A two-electron GaN quantum dot in a magnetic field

Two electrons move in a continuous plane with ħω₀ = 3 meV of parabolic confinement and a perpendicular field of 20 T. GaN is modelled by one band with m* = 0.2, dielectric constant 9.5 and |g*| = 2, taking 1 hartree = 27211.4 meV and μ_B = 0.057884 meV/T as exact. Is the ground state a singlet or a triplet?

Bounds on ε, on energies and on the fields at which levels change order are rounded outwards (lower ones down, upper ones up). Percentages come from the printed bounds.

In meV, ½ħω_c = 0.057884 × 20/0.2 = 5.78840, ħω = √(3² + 5.78840²) = 6.51963, and the effective hartree is 27211.4 × 0.2/9.5² = 60.3023. So the relative motion is p² + r²/4 + λ/r with λ = √(60.3023/6.51963) = 3.04127. If λ/r raises its lowest level of angular momentum m by ε, the energy is 6.51963(2 + m + ε) − 5.78840m, less 2 × 0.057884 × 20 = 2.3154 for the triplets of odd m. Only m ≥ 0 can win.

In the free state, Bazley gives ε ≥ min(λ/⟨r⟩, 2), and first order ε ≤ λ⟨r⟩/(2m + 1). The tangent 1/r ≥ 3/2a − r²/2a³ leaves an oscillator.
m | ⟨r⟩ | Bazley | a | tangent | first order
0 | √(π/2) | 2.000 | 2 | 2.2810 + 1(√0.2397 − 1), so 1.770 | 3.812
1 | (3/2)√(π/2) | 1.617 | 2.3 | 1.9834 + 2(√0.5001 − 1), so 1.397 | 1.906
2 | (15/8)√(π/2) | 1.294 | 2.7 | 1.6896 + 3(√0.6910 − 1), so 1.183 | 1.430
3 | (35/16)√(π/2) | 1.109 | 3 | 1.5206 + 4(√0.7747 − 1), so 1.041 | 1.192
4 | (315/128)√(π/2) | 0.986 | 3.3 | 1.3824 + 5(√0.8307 − 1), so 0.939 | 1.043
5 | (693/256)√(π/2) | 0.896 | 3.6 | 1.2672 + 6(√0.8696 − 1), so 0.862 | 0.939
6 | (3003/1024)√(π/2) | 0.827 | 3.8 | 1.2005 + 7(√0.8892 − 1), so 0.801 | 0.860

Now let f be that state times n powers of r. Rayleigh–Ritz gives upper bounds, and the inner projection λ/r ≥ λ|g⟩⟨g|r|g⟩⁻¹⟨g|, on the functions g = (free Hamiltonian − energy)f, gives lower ones.
m | at λ = 0 | simple bounds | n = 8
0 | 13.039 | [26.078, 37.893] | [28.30293, 28.30294]
1 | 11.455 | [21.997, 23.882] | [22.32201, 22.32202]
2 | 14.502 | [22.938, 23.825] | [23.22515, 23.22516]
3 | 12.918 | [20.147, 20.689] | [20.37425, 20.37426]
4 | 15.964 | [22.392, 22.765] | [22.57108, 22.57109]
5 | 14.380 | [20.221, 20.502] | [20.36935, 20.36936]
6 | 17.427 | [22.818, 23.034] | [22.94210, 22.94211]
The tangent at a = 4.1 puts m = 7 above 20.741 even with the Zeeman term, and rises by about 0.44 for each further m. So the ground state is the m = 5 triplet, with the m = 4 singlet 2.20172 to 2.20174 meV higher. Of the listed m, the simple bounds would leave m = 3 and 5 open.

The first five m have these energies at other fields, where a higher m may lie lower.
B (T) | ħω | λ | m = 0 | m = 1 | m = 2 | m = 3 | m = 4
0 | √(9 + 0²) = 3.000 | 4.483 | [15.259, 15.260] | [16.014, 16.015] | [17.756, 17.757] | [19.969, 19.970] | [22.425, 22.426]
5 | √(9 + 1.447²) = 3.331 | 4.255 | [16.569, 16.570] | [15.412, 15.413] | [16.520, 16.521] | [16.984, 16.985] | [18.868, 18.869]
10 | √(9 + 2.8942²) = 4.1685 | 3.803 | [19.790, 19.791] | [16.910, 16.911] | [17.758, 17.759] | [16.908, 16.909] | [18.681, 18.682]
30 | √(9 + 8.6826²) = 9.1863 | 2.562 | [37.360, 37.361] | [28.539, 28.540] | [29.835, 29.836] | [25.315, 25.316] | [28.263, 28.264]
40 | √(9 + 11.577²) = 11.959 | 2.246 | [46.350, 46.351] | [34.847, 34.848] | [36.690, 36.691] | [30.637, 30.638] | [34.460, 34.461]
60 | √(9 + 17.365²) = 17.622 | 1.850 | [63.833, 63.834] | [47.283, 47.284] | [50.456, 50.457] | [41.519, 41.520] | [47.253, 47.254]

These selected pairs of levels provably change order:
m | n | between (T) | width/upper end | time
0 and 1 | 2 | not resolved | – | –
0 and 1 | 3 | 1.868 and 1.935 | 3.5% | 0.25 s
0 and 1 | 4 | 1.90559 and 1.90561 | 0.0010% | 0.18 s
1 and 3 | 8 | 9.99219 and 9.99220 | 0.00010% | 0.23 s